The magnetization curve of a spin-(1, 1, ½) Heisenberg strip with three sites, one square and one pendant spin per cell

Each cell n ∈ ℤ has spins aₙ, bₙ and cₙ of lengths 1, 1 and ½ (ħ = 1), and

H = H₀ − h Sᶻ_total, with H₀ = Σₙ [aₙ·bₙ + aₙ·cₙ + cₙ·aₙ₊₂ + cₙ·cₙ₊₁].

Bound M, the ground state's Sᶻ per cell, for h ≥ 0.

Bounds on energies, M and h are rounded outwards (lower ones down, upper ones up). Widths come from the printed bounds.

Let e(h) be the ground-state energy per cell. At h = 3.6, the translates of

K = a₂·b₂ + a₂·c₂ + c₁·a₃ + c₁·c₂ − 2.5 aᶻ₂ − 1.1 aᶻ₃ − 3.6 bᶻ₂ − 1.8 cᶻ₁ − 1.8 cᶻ₂

add up to H. The lowest sectors of K begin at −6.207 for total Sᶻ = 1 (22 states), −7.117 for 2 (13), −7.35202 for 3 (5) and −6.75 for 4 (1). So e(3.6) ≥ −7.353.

Below, L ≤ e comes in the same way from clusters of up to eight spins, with optimized weights. These are separate certificates, which are not printed, and L(3.6) = −7.151 improves on the bound from K. A matrix-product state with ⟨H₀⟩ ≤ ε and magnetization m (both rounded safely) gives e ≤ U = ε − hm, rounded up. Reversing all spins shows that M ≥ 0 for h > 0. A ground state at h is a trial state at h′, so (h′ − h)M ≤ U(h) − L(h′), and the best h′ on each side gives the last column. A cluster certificate proves M = 2.5 for h > 4.792.

h | ε | m | U | L | proved M
0 | −3.0997 | 0 | −3.0997 | −3.26 | within ±0.48
0.4 | −3.0445 | 0.2676 | −3.1515 | −3.326 | 0 to 0.70
0.8 | −2.92 | 0.4791 | −3.3032 | −3.482 | 0.05 to 0.90
1.2 | −2.7091 | 0.6879 | −3.5345 | −3.708 | 0.26 to 1.15
1.6 | −2.3343 | 0.9545 | −3.8615 | −4.021 | 0.47 to 1.43
2 | −1.7913 | 1.2558 | −4.3029 | −4.447 | 0.74 to 1.72
2.4 | −1.1609 | 1.5431 | −4.8643 | −5.004 | 1.05 to 1.91
2.8 | −0.6002 | 1.7598 | −5.5276 | −5.672 | 1.35 to 2.03
3.2 | −0.112 | 1.9229 | −6.2652 | −6.399 | 1.57 to 2.18
3.6 | 0.3551 | 2.0604 | −7.0623 | −7.151 | 1.73 to 2.24
4 | 0.8006 | 2.1778 | −7.9106 | −8.016 | 1.89 to 2.30
4.4 | 1.2676 | 2.289 | −8.804 | −8.882 | 2.06 to 2.37
4.8 | 2.25 | 2.5 | −9.75 | −9.75 | 2.5

The trial magnetization rises at every step of this grid until it saturates.

At h = 2.4, the rows 1.6 and 3.6 give (−4.021 + 4.8643)/0.8 ≤ M ≤ (−4.8643 + 7.151)/1.2. That interval depends on the cluster (a run of sites in the order a₁, b₁, c₁, a₂, …) as follows. The row c₁…a₃ beats the −7.353 of K on the same cluster, because K has simple weights in place of the optimal ones.

best of up to three clusters of each length, by the sum of both L | L(1.6) | L(3.6) | M(2.4) | width, as a part of saturation | time
c₁…a₃ | −4.357 | −7.352 | 0.63 to 2.08 | 58% | 0.06 s
c₁…b₃ | −4.282 | −7.346 | 0.72 to 2.07 | 54% | 0.06 s
c₁…c₃ | −4.192 | −7.189 | 0.84 to 1.94 | 44% | 0.2 s
first table (up to 8 spins) | −4.021 | −7.151 | 1.05 to 1.91 | 34% | 0.6 s

The rounded table can't prove an exactly flat plateau, but it limits how wide one can be. A state of magnetization M has ⟨H₀⟩ ≥ L + hM for every row of the first table. To be a ground state it must lie at or below every trial energy, which is possible only between the fields listed here for chosen values of M.

M | ⟨H₀⟩ ≥ | lowest h | highest h
1/2 | −3.082 | (−3.082 + 3.0997)/0.5 ≥ 0.03 | (−2.3343 + 3.082)/(0.9545 − 0.5) ≤ 1.65
3/2 | −1.404 | (−1.404 + 2.3343)/(1.5 − 0.9545) ≥ 1.70 | (−0.112 + 1.404)/(1.9229 − 1.5) ≤ 3.06